Lehmann's bounds on two ¹A₁ levels of HeH₄⁴⁺ (centred tetrahedron, R = 2 bohr)

Two electrons move in the continuum around fixed nuclei: H(1), H(2), H(3) and H(4) form a regular tetrahedron, at a distance R from He at its centre, where R = 2. In atomic units Ĥ = h₁ + h₂ + 1/r₁₂, with h = −∇²/2 − 2/r_He − 1/r_H(1) − 1/r_H(2) − 1/r_H(3) − 1/r_H(4). Energies omit the nuclear repulsion, 4·2/2 + 6·1/3.266 ≈ 5.837. The point group is Td, with He at (0, 0, 0) and H(1) at (1.15, 1.15, 1.15) and the others placed by symmetry. In the sector ¹A₁ (totally symmetric), the levels are E₀ ≤ E₁ ≤ …, with each multiplet counted once. Enclose the lowest few together.

Energy bounds are rounded outwards (lower ones and ρ down, upper ones up), and certified gaps are rounded up. The height above E₀ and its percentage come from the printed bounds.

The states of h below −0.89 are counted by the eigenvalues above 1 of its Birman–Schwinger kernel. Expanding that in 1925 Sturmians, with a bound on the rest, shows that eigenvalue number 27 is at most 0.968, so there are only 26: 4×a₁ + 5×t₂ + 2×e + t₁. Gaussian orbitals |i⟩ approximate those, and 2×t₂ + 2×a₁ + e more, marked °, allow for correlation. Bounds on their residuals prove h ≥ Σ eᵢ|i⟩⟨i| − 0.89(1 − P), where P projects on all 36. These are the main ones used below, with their radius about the centre of charge, their mean inverse distance from each kind of centre (which shows where they sit) and their e:

orbital | √⟨r²⟩ | ⟨1/r_He⟩ | ⟨1/r_H(1)⟩ | e
1a₁ | 0.864 | 2.00 | 0.50 | −4.004
1t₂ | 1.93 | 0.64 | 0.54 | −2.414
2a₁ | 2.17 | 0.79 | 0.52 | −2.261
3a₁ | 3.5 | 0.35 | 0.36 | −1.246
4a₁ | 3.4 | 0.50 | 0.36 | −1.201
5a₁° | 3.1 | 0.66 | 0.59 | −0.617
6a₁° | 2.5 | 1.70 | 0.49 | −0.554

Without repulsion a configuration has its bare energy, the sum of its e. A state with an electron outside P is only known to lie above −4.004 − 0.89 = −4.894, a ceiling on every bound from these orbitals. Bazley's projection restores part of the repulsion: by Cauchy–Schwarz, 1/r₁₂ is at least the operator that is (Q r₁₂ Q)⁻¹ on a set Q of configurations and 0 elsewhere, so that replacement lowers every level.

Alone in Q, a configuration is lifted by 1/⟨r₁₂⟩, which is less than its true ⟨1/r₁₂⟩, while the others stay at their bare energies. The lowest few are:

sector | configuration | bare | ⟨r₁₂⟩ | bare + 1/⟨r₁₂⟩ | ⟨1/r₁₂⟩
¹A₁ | (1a₁)² | −4.004 − 4.004 = −8.008 | 1.093 | −7.09 | 1.25
¹A₁ | 1a₁ 2a₁ | −4.004 − 2.261 = −6.265 | 2.132 | −5.80 | 0.700
¹A₁ | 1a₁ 3a₁ | −4.004 − 1.246 = −5.250 | 3.419 | −4.96 | 0.346
¹A₁ | 1a₁ 4a₁ | −4.004 − 1.201 = −5.205 | 3.217 | −4.89 | 0.448
¹A₁ | (1t₂)² | −2.414 − 2.414 = −4.828 | 2.209 | −4.38 | 0.671
¹A₁ | 1a₁ 5a₁° | −4.004 − 0.617 = −4.621 | 2.879 | −4.27 | 0.506
¹A₁ | 1a₁ 6a₁° | −4.004 − 0.554 = −4.558 | 2.126 | −4.09 | 1.01

That projection supplies a ρ ≤ Eₙ. Take the lowest n Ritz functions ψ of K correlated Gaussians, with upper bounds λ and residuals r = (Ĥ − λ)ψ. If their matrix of (Ĥ − x)(Ĥ − ρ) has k negative eigenvalues, then at least k levels lie between x and ρ, so Eₙ₋ₖ > x. That is Lehmann's bound. Even with half its kinetic energy, h is certified to stay above −6.8. So with T the electrons' kinetic energy and any s > 0, Ĥ + c ≥ (T + s)/2 for c = 13.6 + s/2. Dividing the product by Ĥ + c gives a weighted bound, in which (ρ + c)μ takes the place of ‖r‖² when x is near λ, for a certified μ ≥ 2⟨r|(T + s)⁻¹|r⟩. For comparison, "one by one" estimates the gap from applying that to single functions from the top down, each taking as its ρ the better of the result for the level above and Bazley's bound on it.

¹A₁ has 6·7/2 (a₁⊗a₁) + 7·8/2 (t₂⊗t₂) + 3·4/2 (e⊗e) + 1·2/2 (t₁⊗t₁) = 56 configurations. With Q made from the lowest orbitals:

orbitals | size of Q | E₀ ≥ | E₁ ≥ | E₂ ≥
1 | 1 | −7.093 | −6.265 | −5.250
4 | 2 | −7.084 | −6.265 | −5.250
5 | 4 | −7.045 | −5.725 | −5.250
8 | 6 | −7.042 | −5.725 | −5.250
13 | 10 | −7.036 | −5.723 | −5.250
18 | 18 | −7.027 | −5.701 | −4.952
26 | 29 | −7.026 | −5.700 | −4.952
30 | 40 | −7.006 | −5.687 | −4.940
36 | 56 | −6.975 | −5.651 | −4.933

Take n = 2, ρ = −4.933, s = 5 and c = 16.1. In brackets is each Ritz value's gap to its weighted lower bound, with both rounded outwards:

K | λ₀ | λ₁ | seconds
2 | −6.603 (6.165) | −5.144 (3.576) | 0.5
4 | −6.821 (1.472) | −5.464 (2.130) | 1.3
8 | −6.881 (0.248) | −5.570 (0.793) | 3.0
16 | −6.900 (0.043) | −5.594 (0.246) | 7.9
32 | −6.9029 (0.0071) | −5.601 (0.033) | 23
64 | −6.90343 (0.00060) | −5.6024 (0.0033) | 76

At K = 64, the certified gaps compare with the estimates from the matrix's diagonal alone:

level | ‖r‖²/(ρ − λ) | unweighted gap | μ(ρ + c)/(ρ − λ) | weighted gap | one by one
E₀ | 0.334/1.97043 ≈ 0.17 | 0.18 | 0.000103·11.167/1.97043 ≈ 0.00058 | 0.00060 | 0.00083
E₁ | 0.422/0.6694 ≈ 0.63 | 0.63 | 0.000188·11.167/0.6694 ≈ 0.0031 | 0.0033 | 0.0031

level | leading configurations (uncertified) | best enclosure | height above E₀
E₀ | (1a₁)² 93%, 1a₁ 2a₁ 5% | [−6.90403, −6.90343] | —
E₁ | 1a₁ 2a₁ 87%, 1a₁ 4a₁ 5% | [−5.6057, −5.6024] | [1.29773, 1.30163] (±0.15%)